Two bosons in a one-dimensional trap with a point barrier

Two identical bosons A of mass 1 move on a continuous line, each in a harmonic trap with ħ = ω = 1, at whose centre sits a fixed point barrier B. Pairs repel by gδ(x − x′), with g(AA) = 5 and g(AB) = 5. E is the lowest level of odd parity.

Bounds are rounded outwards (lower ones down, upper ones up). Gaps come from the printed numbers.

In mass-scaled coordinates this is a plane oscillator, where a pair of reduced mass μ makes a δ line of strength γ = g√μ: 5√(1/2) = 3.5355 for AA and 5√1 = 5.0000 for AB. Each ordering fills a wedge of angle φ, with cos²φ = (1/2) × 1/1² = 1/2 (45.00°) for AAB and φ = 90° for ABA. Free levels are 2, 4, 4, 6, 6, 6, 8, 8, …, and hard cores on all three pairs give 1 + 180°/45.00° in AAB, so 2 ≤ E ≤ 5.

In the free state with (1, 0) quanta along and across AA, √π V = 3.5355 + 2 × 5.0000 × 1/2 ≈ 8.536, so first order estimates 2 + 8.536/√π = 6.816, beyond even the hard-core value.

Weinstein weakens each line by letting it act on only n Hermite modes. With G their free resolvent, each negative eigenvalue of 1/γ + G(ε) is a level lifted above ε. Take ε = 3.52 and the mode x exp(−x²/2), which leaves 2.02 for the motion across. On one line G = Γ(−0.76)/2Γ(−0.26) = 0.52263. Between lines whose directions differ by θ, √π G = Σⱼ C(2j, j) 4⁻ʲ cos²ʲ⁻¹θ (cos²θ − 2j sin²θ)/(2j + 2 − ε):
AA and AB, θ = 45.00°: √(1/2) × [−1/1.52 − (1/4)/0.48 − (9/32)/2.48 − (25/128)/4.48 − (245/2048)/6.48 + …], so the whole series gives G = −0.54626
AB and the other AB, θ = 180° − 90.00°: G = 0 at a right angle.
On AA and the normalized sum of the AB modes (whose coupling to AA gains √2), 1/γ + G = [[0.28284 + 0.52263, −0.77253], [−0.77253, 0.20000 + 0.52263 + 0]], with eigenvalues −0.0096 and 1.54. Of one free level under 3.52, none can stay, so E ≥ 3.52. At 3.57, [[0.888, −0.797], [−0.797, 0.806]] lifts zero of one, too few.

Rayleigh–Ritz with polynomials in each wedge's polar coordinates gives upper bounds. Gaps are relative to the shift from 2, about 2.03.
n | trial functions | lower | upper | gap | time
1 | hard cores | 3.52 | 5.00 | 73% | 70 ms
2 | 12 | 4.017 | 4.098 | 4.0% | 90 ms
4 | 40 | 4.03033 | 4.03110 | 0.038% | 0.097 s
8 | 84 | 4.031010 | 4.031087 | 0.0038% | 0.14 s
16 | 180 | 4.0310761 | 4.0310861 | 0.00049% | 0.24 s
32 | 288 | 4.0310845 | 4.0310861 | 7.9×10⁻⁵% | 0.62 s
So 4.0310845 ≤ E ≤ 4.0310861. Eight modes give 2.796 without AA (whose trial ⟨V⟩ is 0.432) and 2.726 without AB (whose trial ⟨V⟩ is 0.309).

The same methods enclose the other low levels of this symmetry.
level | free | bounds (lower at n = 8) | all cores hard
second | 4 | [4.819593, 4.819594] | 1 + 360°/90.00° ≈ 5.000 in ABA
third | 4 | [5.91635, 5.91676] | 3 + 180°/45.00° ≈ 7.000 in AAB
fourth | 6 | [6.792566, 6.792567] | 3 + 360°/90.00° ≈ 7.000 in ABA
fifth | 6 | [7.747478, 7.747490] | 5 + 180°/45.00° ≈ 9.000 in AAB
sixth | 6 | [7.8221, 7.8235] | 1 + 360°/45.00° ≈ 9.000 in AAB

Scaling all couplings:
g(AA), g(AB) | lower at n = 16 | upper
0.5, 0.5 | 2.4315183 | 2.4315192
2.5, 2.5 | 3.467831 | 3.467844
10, 10 | 4.4588541 | 4.4588583
50, 50 | 4.8843494 | 4.8843498